Testing a 2-RDM bound against second-order perturbation theory: 8 electrons in 7 orbitals of [HC≡C···H···SiH₃]⁻ with H1 1.09 Å from C2 and 2.16 Å from Si

The reacting complex [HC≡C···H···SiH₃]⁻, with H1 1.09 Å from C2 and 2.16 Å from Si, in a straight line. Its heavy atoms lie along y. Bond lengths in Å: C2–C3 1.19. We keep 8 electrons in 7 localized RHF/cc-pVDZ orbitals, and freeze the other 24. Filled in the mean field: 1 = σ(H1–C2), 2 = sp(Si), 3 = πx(C2–C3), 4 = πz(C2–C3). Empty: 5 = πx*(C2–C3), 6 = πz*(C2–C3), 7 = σ*(H1–C2).

H = Σ h_pq E_pq + ½ Σ (pq|rs)(E_pq E_rs − δ_qr E_ps), where E_pq = a_p†a_q + b_p†b_q, and a and b annihilate up and down electrons. Our bounds are for this finite model, defined by these rounded integrals, with h_pq = h_qp, (pq|rs) = (qp|rs) = (rs|pq) and all others zero. Repulsion integrals under 4 were replaced by their mean field. All energies are in millihartree.
h11 = −3234, h22 = −1731, h33 = −2631, h44 = −2631, h55 = −2408, h66 = −2408, h77 = −2122, h12 = −34, h17 = 201, h27 = −311, h35 = −269, h46 = −269
(11|11) = 710, (11|22) = 274, (11|33) = 373, (11|44) = 373, (11|55) = 434, (11|66) = 434, (11|77) = 640, (22|22) = 418, (22|33) = 169, (22|44) = 169, (22|55) = 181, (22|66) = 181, (22|77) = 322, (33|33) = 474, (33|44) = 435, (33|55) = 480, (33|66) = 445, (33|77) = 331, (44|44) = 474, (44|55) = 445, (44|66) = 480, (44|77) = 331, (55|55) = 518, (55|66) = 478, (55|77) = 382, (66|66) = 518, (66|77) = 382, (77|77) = 662
(12|12) = 9, (13|13) = 18, (14|14) = 18, (15|15) = 40, (16|16) = 40, (17|17) = 145, (27|27) = 36, (34|34) = 20, (35|35) = 131, (36|36) = 13, (37|37) = 9, (45|45) = 13, (46|46) = 131, (47|47) = 9, (56|56) = 20, (57|57) = 20, (67|67) = 20
(11|12) = −6, (11|17) = −25, (11|27) = 94, (11|35) = 125, (11|46) = 125, (22|12) = 16, (22|17) = 49, (22|27) = −18, (22|35) = 33, (22|46) = 33, (33|12) = −16, (33|17) = −73, (33|27) = 43, (33|35) = −8, (33|46) = −7, (44|12) = −16, (44|17) = −73, (44|27) = 43, (44|35) = −7, (44|46) = −8, (55|12) = −20, (55|17) = −90, (55|27) = 52, (55|35) = 12, (55|46) = 9, (66|12) = −20, (66|17) = −90, (66|27) = 52, (66|35) = 9, (66|46) = 12, (77|12) = 13, (77|17) = 44, (77|27) = 92, (77|35) = 109, (77|46) = 109
(12|17) = 32, (12|27) = 4, (12|35) = −6, (12|46) = −6, (13|15) = 25, (13|37) = −11, (13|57) = −16, (14|16) = 25, (14|47) = −11, (14|67) = −16, (15|25) = −6, (15|37) = −16, (15|57) = −25, (16|26) = −6, (16|47) = −16, (16|67) = −25, (17|27) = 6, (17|35) = −33, (17|46) = −33, (25|57) = 4, (26|67) = 4, (27|35) = 18, (27|46) = 18, (34|56) = 17, (35|46) = 105, (36|45) = 13, (37|57) = 13, (47|67) = 13

To see why a bound on the energy E of the lowest singlet is loose, we weaken the correlation. Let F = Σ ε_p n_p, where ε is the diagonal of the Fock matrix, and replace H by F + λ(H − F). Does the bound get the energy right to second order in λ, and which conditions make it do so? The variational 2-RDM (two-electron reduced density matrix) lower bound, or bootstrap, is a semidefinite program. Its unknowns are the one- and two-body moments (expectation values), and it minimizes ⟨H⟩ under conditions that the true state meets. The moments that it finds, the minimizer, need not be those of any state. They can be taken real, and averaged over spin rotations and the changes of orbitals' signs that leave H unchanged. We start with the sum rules ⟨N⟩ = 8, ⟨E_pq N⟩ = 8⟨E_pq⟩ and ⟨S²⟩ = 0, and with ⟨O†O⟩ ≥ 0 for every O that removes two electrons (the P condition), adds two (Q) or moves one (G). At each step we try further conditions, shortlist them by their results, and from that list keep the cheapest that gains at least half as much as the best, as λ → 0 when we aim at weak coupling and otherwise at λ = 1.

For orbital 1, say, α1 = a1†a1, β1 = b1†b1, α1′ = 1 − α1, n1 = E11, m1 = 2 − n1, S1 is its spin, and z1, s1 and d1 project on zero, single and double occupation. A configuration lists the number of electrons in each orbital. The upper bound comes from a trial state, here the lowest singlet eigenvector, at −11416.469. Its main configurations, with their weights rounded down, are 2222000 93.7%, 2211110 2.0%, 2202200 1.5%, 2220020 1.5%, 0222002 0.47%, 1212101 0.12%. Numbers are computed in floating point unless they are called proved. Proved bounds are rounded outwards. Unproved energies and gains can be off by 1 in their last digit, as we round them so that they add up. Working uses the printed numbers, an expectation value given without working uses the unrounded moments, and a 0 may be a small number rounded.

The ε_p = h_pp + Σ_i [2(pp|ii) − (pi|pi)], summed over filled i, are −529, −98, −241, −241, 488, 488 and 927. The mean-field determinant has ⟨H⟩ = −11336.
Second-order perturbation theory lowers the energy by λ² times the sum over excitations of a squared matrix element divided by the rise in F. That is 4(105² − 105·13 + 13²)/1458 ≈ 26.97 for 34→56, 131²/1458 ≈ 11.77 for 33→55, 131²/1458 ≈ 11.77 for 44→66, 145²/2912 ≈ 7.22 for 11→77, 4(16² − (−16)·(−33) + 33²)/2185 ≈ 1.50 for 13→57, 4(16² − (−16)·(−33) + 33²)/2185 ≈ 1.50 for 14→67, 40²/2034 ≈ 0.79 for 11→55, 40²/2034 ≈ 0.79 for 11→66 and 2.53 for the rest, which add up to 64.84.

At λ = 1, ½ and ¼, the lowest singlet's energy less the determinant's, divided by λ², is −80.469, −71.254 and −67.826. The gaps that P, Q and G leave, divided by λ², are 6.947, 3.862 and 3.097. Their limit as λ → 0 comes from another semidefinite program, for the first- and second-order changes in the moments, and is 2.692. It isn't zero, so P, Q and G get even the second-order energy wrong.

Step 1. We aim at weak coupling, and look at λ = ¼, with the lowest eigenvector there as the trial state. We show a few of the moments, rounded, in units of 10⁻⁵. We mostly pick ones that differ a lot from the trial state's, or that a test below depends on.
moment | meaning | trial state | minimizer
m1n5 | holes in σ(H1–C2) times electrons in πx*(C2–C3) | 16 | 48
m1n7 | holes in σ(H1–C2) times electrons in σ*(H1–C2) | 81 | 114
m2n7 | holes in sp(Si) times electrons in σ*(H1–C2) | 13 | 33
n5n7 | electrons in πx*(C2–C3) times electrons in σ*(H1–C2) | 7 | 43
n6n7 | electrons in πz*(C2–C3) times electrons in σ*(H1–C2) | 7 | 43
E71² | a pair from σ(H1–C2) to σ*(H1–C2) | −2683 | −3005
E53E64 | electrons from πx(C2–C3) to πx*(C2–C3) and from πz(C2–C3) to πz*(C2–C3) | −6895 | −7063
Against the trial state, the minimizer changes the terms of H that move no electrons by +0.202. Among the others, it saves most on moving a pair from σ(H1–C2) to σ*(H1–C2) (−0.116), then two electrons from πx(C2–C3) and πz(C2–C3) to πx*(C2–C3) and πz*(C2–C3) (−0.086), then a pair from sp(Si) to σ*(H1–C2) (−0.045).
With K = n5 + n6 + n7 electrons excited, ⟨K(K − 1)⟩/⟨K⟩ would be 1 for double excitations alone. It is 1.00 in the trial state and 1.32 in the minimizer, whose excitations come in larger bunches.

To leading order, a double excitation's probability is the square of its amplitude, the moment that moves two electrons from given filled to given empty spin orbitals. So the sum of those squares, divided by half the number of excited electrons, should be at most 1 to that order. It is 0.999 in the trial state and 1.038 in the minimizer, which gets more amplitude than it pays for in excited electrons.

To find the numbered tests, we scan thousands of simple inequalities at the minimizer, and pick a few that it breaks, favouring short ones with a large estimated gain.

(1) X = m1 + m2 − n7, or 4 less the electrons in σ(H1–C2), sp(Si) and σ*(H1–C2), takes integer values, so X² ≥ X.
⟨X⟩ = ⟨m1 + m2 − n7⟩ = 64 + 19 − 58 = 25
⟨X²⟩ = ⟨m1 + m2 + n7 + 2 z1 + 2 z2 + 2 d7 + 2 m1m2 − 2 m1n7 − 2 m2n7⟩ = 64 + 19 + 58 + 2(32) + 2(6) + 2(28) + 2(16) − 2(114) − 2(33) = 11
⟨½X(X − 1)⟩ = ½(11) − ½(25) = −7, which is impossible. The trial state gives 6.3. Mixing in 7/13.3 ≈ 53% of the trial state would repair it, so alone it can close at most that much of the gap.

(2) An odd number of electrons in σ(H1–C2), sp(Si) and σ*(H1–C2) leaves a net spin. With Y = m1 + m2 − n7 − 1 and T = S1 + S2 + S7, Y + 2Tz is odd, so its square is at least 1, and averaging over rotations gives 3Y² + 4T² ≥ 3.
⟨Y²⟩ = ⟨1 − m1 − m2 + 3 n7 + 2 z1 + 2 z2 + 2 d7 + 2 m1m2 − 2 m1n7 − 2 m2n7⟩ = 100000 − 64 − 19 + 3(58) + 2(32) + 2(6) + 2(28) + 2(16) − 2(114) − 2(33) = 99961
⟨T²⟩ = ⟨¾ s1 + ¾ s2 + ¾ s7 + 2 S1·S2 + 2 S1·S7 + 2 S2·S7⟩ = ¾(1) + ¾(7) + ¾(3) + 2(1) + 2(−1) + 2(−3) = 2.25
⟨3Y² + 4T² − 3⟩ = 3(99961) + 4(2.25) − 300000 = −108, which is impossible. The trial state gives 26.6.

Erdahl's T1 condition is ⟨O†O + OO†⟩ ≥ 0 for any sum O of products of three annihilators. The three-body terms cancel. T2 is like T1, but for products of a creator followed by two annihilators. T2′ extends T2 by letting each of its two squares add its own single annihilators, on any of the same orbitals, to O. Braces limit O to some orbitals. Three sets in braces give the orbitals for each of O's three factors. Doublet or quartet limits O to that spin.
A condition's cost is its number of Lagrange multipliers: one for an equation or inequality, and r(r + 1)/2 for each spin block with r rows, which makes 3724 for P, Q and G.
Several candidates are chosen in advance, with each factor on all the filled or all the empty orbitals. They include two blocks of T2′ that we already expect, together, to get the second order right. To search for good orbitals for another condition, we estimate the gains of many choices at the λ that we look at, solve with up to three of the most promising, and list the best at that λ. Other candidates may just take the orbitals of a numbered test. In all we solve with 21 conditions, and list 13.
condition | cost | gap/λ² at 1 | at ½ | at ¼ | as λ → 0
(1) alone | 1 | 6.834 | 3.766 | 3.019 | 2.648
(2) for every choice of orbitals | 35 | 6.583 | 3.447 | 2.753 | 2.455
T2 on {1,2,3,4}†{5,6,7}{5,6,7} | 744 | 6.947 | 3.862 | 3.097 | 2.692
T2 on {1,3,7}†{1,7}{1,3,5,7} | 786 | 6.200 | 3.009 | 2.216 | 1.812
T1 on {1,2,4,6,7} | 875 | 5.413 | 2.818 | 2.251 | 1.985
T2′ on {1,3,7}†{1,7}{1,3,5} | 981 | 6.178 | 2.998 | 2.208 | 1.804
T2′ on {1,3,5,7}†{1,2}{5,7} | 1039 | 6.495 | 3.185 | 2.394 | 1.982
T1 on {1,2,3,4}{1,2,3,4}{5,6,7} | 1347 | 4.340 | 1.732 | 1.288 | 1.159
T2′ on {1,2,3,4}†{5,6,7}{5,6,7} | 1353 | 4.762 | 1.890 | 1.124 | 0.613
T2′ on {5,6,7}†{1,2,3,4}{1,2,3,4} | 2124 | 4.800 | 1.773 | 1.080 | 0.745
T2 on {5,6,7}†{1,2,3,4}{5,6,7} | 3294 | 5.921 | 2.999 | 2.292 | 1.904
T2′ on {1,2,3,4}†{5,6,7}{5,6,7} plus T2′ on {5,6,7}†{1,2,3,4}{1,2,3,4} | 3477 | 4.272 | 1.323 | 0.539 | 0.000
doublet T1 | 6328 | 2.372 | 0.900 | 0.640 | 0.614
The cheapest that gets the second order right, to these digits, is T2′ on {1,2,3,4}†{5,6,7}{5,6,7} plus T2′ on {5,6,7}†{1,2,3,4}{1,2,3,4}. We keep T1 on {1,2,3,4}{1,2,3,4}{5,6,7}.

Step 2. We aim at weak coupling, and look at λ = ¼, with the lowest eigenvector there as the trial state. The unit is now 10⁻⁶.
moment | meaning | trial state | minimizer
m1 | holes in σ(H1–C2) | 563 | 522
z1 | σ(H1–C2) empty | 233 | 248
m1m2 | holes in σ(H1–C2) times holes in sp(Si) | 6 | 151
S5·S6 | spin correlation of πx*(C2–C3) and πz*(C2–C3) | −154 | −87
E72² | a pair from sp(Si) to σ*(H1–C2) | −8818 | −11921

The ratio of squared amplitudes to excited pairs is now 1.011.

(3) The spin of σ(H1–C2) can't pair fully with πx(C2–C3) and σ*(H1–C2) at once. They have spin j ≤ 1, and its product with a spin ½ is at least −(j + 1)/2. So S1·(S3 + S7) ≥ −s1.
⟨s1 + S1·S3 + S1·S7⟩ = 26 + (−39) + (−35) = −48, which is impossible. The trial state gives 31.

(4) The spin of σ*(H1–C2) can couple to σ(H1–C2) only while that holds one electron, and S1·S7 is −¾ in a singlet and ¼ in a triplet. So S1·S7 ≥ −¾ s1.
⟨¾ s1 + S1·S7⟩ = ¾(26) + (−35) = −15.5, which is impossible. The trial state gives 32. So alone it can close at most 15.5/47.5 ≈ 33% of the gap.

We can ask that a few orbitals have a positive reduced density matrix, with only the electron numbers and spins that the other orbitals can complete. Its higher moments are new unknowns, shared with any other condition on those orbitals.
We solve with 17 conditions, and list 10.
condition | cost | gap/λ² at 1 | at ½ | at ¼ | as λ → 0
(4) alone | 1 | 4.340 | 1.714 | 1.202 | 1.035
(3) for every choice of orbitals | 105 | 4.112 | 1.519 | 1.059 | 0.930
T2 on {1,2,7} | 423 | 4.187 | 1.365 | 0.798 | 0.611
T1 on {1,2,3,4}{5,6,7}{5,6,7} | 744 | 3.833 | 1.426 | 1.035 | 0.960
density matrix of {1,2,5,7} | 902 | 3.578 | 1.098 | 0.608 | 0.462
quartet T2 on {1,2,4,6,7} | 1275 | 3.830 | 1.101 | 0.561 | 0.375
T2′ on {1,2,4,7}†{1,2}{1,6,7} | 1695 | 3.539 | 1.007 | 0.548 | 0.441
T2′ on {5,6,7}†{1,2,3,4}{1,2,3,4} | 2124 | 3.696 | 1.198 | 0.668 | 0.499
T2′ on {1,2,3,4}†{5,6,7}{5,6,7} plus T2′ on {5,6,7}†{1,2,3,4}{1,2,3,4} | 3477 | 3.183 | 0.773 | 0.252 | 0.000
T2 on {1,2,3,4}†{1,2,3,4}{5,6,7} | 5832 | 3.383 | 0.864 | 0.398 | 0.263
The cheapest that gets the second order right, to these digits, is T2′ on {1,2,3,4}†{5,6,7}{5,6,7} plus T2′ on {5,6,7}†{1,2,3,4}{1,2,3,4}. We keep the density matrix of {1,2,5,7}.

Step 3. We aim at full strength, and look at λ = 1. The unit is now 10⁻⁴.
moment | meaning | trial state | minimizer
z1 | σ(H1–C2) empty | 61 | 72
m1m4 | holes in σ(H1–C2) times holes in πz(C2–C3) | 22 | 106
S1·S6 | spin correlation of σ(H1–C2) and πz*(C2–C3) | 1 | 12
S5·S6 | spin correlation of πx*(C2–C3) and πz*(C2–C3) | −64 | −95
E53E64 | electrons from πx(C2–C3) to πx*(C2–C3) and from πz(C2–C3) to πz*(C2–C3) | −2727 | −2962
Against the trial state, the minimizer changes the terms of H that move no electrons by +6.48. Among the others, it saves most on moving two electrons from πx(C2–C3) and πz(C2–C3) to πx*(C2–C3) and πz*(C2–C3) (−4.86).

(5) This tests the amplitude for moving two electrons from σ(H1–C2) and πx*(C2–C3) to πx(C2–C3) and σ*(H1–C2) with the T2 operators u = b1†a1a7, v = b3†a1a5 and w = b4†a1a6, writing (u,v) for ⟨u†v + vu†⟩.
(u,u) = ⟨α1β1′α7 + α1′β1α7′⟩ = ⟨½ m1 − z1 + ⅔ S1·S7⟩ = ½(165) − 72 + ⅔(−1) ≈ 9.8
(v,v) = ⟨α1β3′α5 + α1′β3α5′⟩ = ⟨½ m1 − ¼ m1m3 − ¼ m1n5 + ¼ m3n5 + ⅓ S1·S3 + ⅓ S1·S5 + ⅓ S3·S5⟩ = ½(165) − ¼(49) − ¼(96) + ¼(970) + ⅓(−14) + ⅓(1) + ⅓(−149) ≈ 235
(w,w) = ⟨α1β4′α6 + α1′β4α6′⟩ = ⟨½ m1 − ¼ m1m4 − ¼ m1n6 + ¼ m4n6 + ⅓ S1·S4 + ⅓ S1·S6 + ⅓ S4·S6⟩ = ½(165) − ¼(106) − ¼(122) + ¼(976) + ⅓(−12) + ⅓(12) + ⅓(−150) = 219.5
(u,v) = ⟨−a7†b3†b1a5⟩ = ⟨−⅓ E31E75 − ⅙ E71E35⟩ = −⅓(247) − ⅙(−159) ≈ −56
(u,w) = ⟨−a7†b4†b1a6⟩ = ⟨−⅓ E41E76 − ⅙ E71E46⟩ = −⅓(241) − ⅙(−167) = −52.5
(v,w) = ⟨−a6†b3†b4a5⟩ = ⟨−⅓ E34E65 − ⅙ E64E35⟩ = −⅓(−640) − ⅙(776) = 84
For O = 6u + v + w, (O,O) = 36(9.8) + 235 + 219.5 + 12(−56) + 12(−52.5) + 2(84) ≈ −327, which is impossible. The trial state gives 149. So alone it can close at most 327/476 ≈ 69% of the gap.

(6) W = S1·S3 − 3 S1·S6 vanishes unless σ(H1–C2) has an unpaired electron. If only orbital 3 has one too, W ≥ −¾, and if only 6 has, W ≥ −¾. If both have, W is −½ in the quartet and ½ ± ½√13 in the doublets. So, rounding down, W ≥ −(11/8) s1.
⟨(11/8) s1 + S1·S3 − 3 S1·S6⟩ = (11/8)(21) + (−14) − 3(12) ≈ −21.1, which is impossible. The trial state gives 26.9.

condition | cost | gap/λ² at 1 | at ½ | at ¼ | as λ → 0
(5) alone | 1 | 3.412 | 0.895 | 0.466 | 0.367
(6) for every choice of orbitals | 210 | 3.558 | 1.085 | 0.600 | 0.455
quartet T1 | 630 | 3.547 | 1.073 | 0.590 | 0.451
T1 on {1,2,3,4}{5,6,7}{5,6,7} | 744 | 3.371 | 1.016 | 0.555 | 0.409
density matrices of {1,3,5,7} and {1,4,6,7} | 1804 | 2.389 | 0.572 | 0.221 | 0.130
quartet T2 on {1,4,5,6,7}†{1,4,5,6,7}{3,4,5,6,7} | 2850 | 2.921 | 0.841 | 0.406 | 0.281
T2 on {5,6,7}†{1,2,3,4}{5,6,7} | 3294 | 3.456 | 1.070 | 0.574 | 0.397
We keep the density matrices of {1,3,5,7} and {1,4,6,7}.

Step 4. We aim at full strength, and look at λ = 1.
moment | meaning | trial state | minimizer
m4 | holes in πz(C2–C3) | 559 | 597
n5 | electrons in πx*(C2–C3) | 572 | 614
n6 | electrons in πz*(C2–C3) | 572 | 617
E64² | a pair from πz(C2–C3) to πz*(C2–C3) | −2492 | −2580
E53E64 | electrons from πx(C2–C3) to πx*(C2–C3) and from πz(C2–C3) to πz*(C2–C3) | −2727 | −2935
Against the trial state, the minimizer changes the terms of H that move no electrons by +4.64. Among the others, it saves most on moving two electrons from πx(C2–C3) and πz(C2–C3) to πx*(C2–C3) and πz*(C2–C3) (−4.15).

We solve with 9 conditions, and list 6.
condition | cost | gap/λ² at 1 | at ½ | at ¼ | as λ → 0
density matrices of {3,4,5}, {3,4,6}, {3,5,6} and {4,5,6} | 420 | 2.359 | 0.572 | 0.221 | 0.130
T1 on {1,2,3,4}{5,6,7}{5,6,7} | 744 | 2.288 | 0.572 | 0.221 | 0.129
density matrix of {3,4,5,6} | 902 | 1.846 | 0.547 | 0.204 | 0.116
T2′ on {1,2,3,4}†{5,6,7}{5,6,7} | 1353 | 1.792 | 0.429 | 0.141 | 0.044
T2′ on {3,4,5,6} | 2928 | 2.257 | 0.566 | 0.217 | 0.125
T2 on {5,6,7}†{1,2,3,4}{5,6,7} | 3294 | 2.284 | 0.572 | 0.221 | 0.129
We keep the density matrix of {3,4,5,6}.

At λ = 1 the gap is now 1.846, and the error in the second-order energy has gone from 2.692 to 0.116. Leaving out each addition in turn would lose 0.147, 0.368, 1.039 and 0.543 at λ = 1. For comparison, P, Q and G would leave 2.362 with all of T1 at a cost of 6958, or 0.579 with all of T2′ at a cost of 74781.

For the conditions that we kept, the Lagrange multipliers write H as a constant plus terms with nonnegative expectation values (a sum-of-squares certificate, too long to print). Rounding them and the trial state, checking in exact arithmetic and rounding the result outwards proves −11418.315 ≤ E ≤ −11416.468.
Evaluating the certificate in the trial state shows where the remaining gap is, rounded so as to add up: 0.062 in P, 0.055 in Q, 0.794 in G, 0.163 in T1 on {1,2,3,4}{1,2,3,4}{5,6,7}, 0.041 in the density matrix of {1,2,5,7}, 0.223 in the density matrices of {1,3,5,7} and {1,4,6,7} and 0.508 in the density matrix of {3,4,5,6}.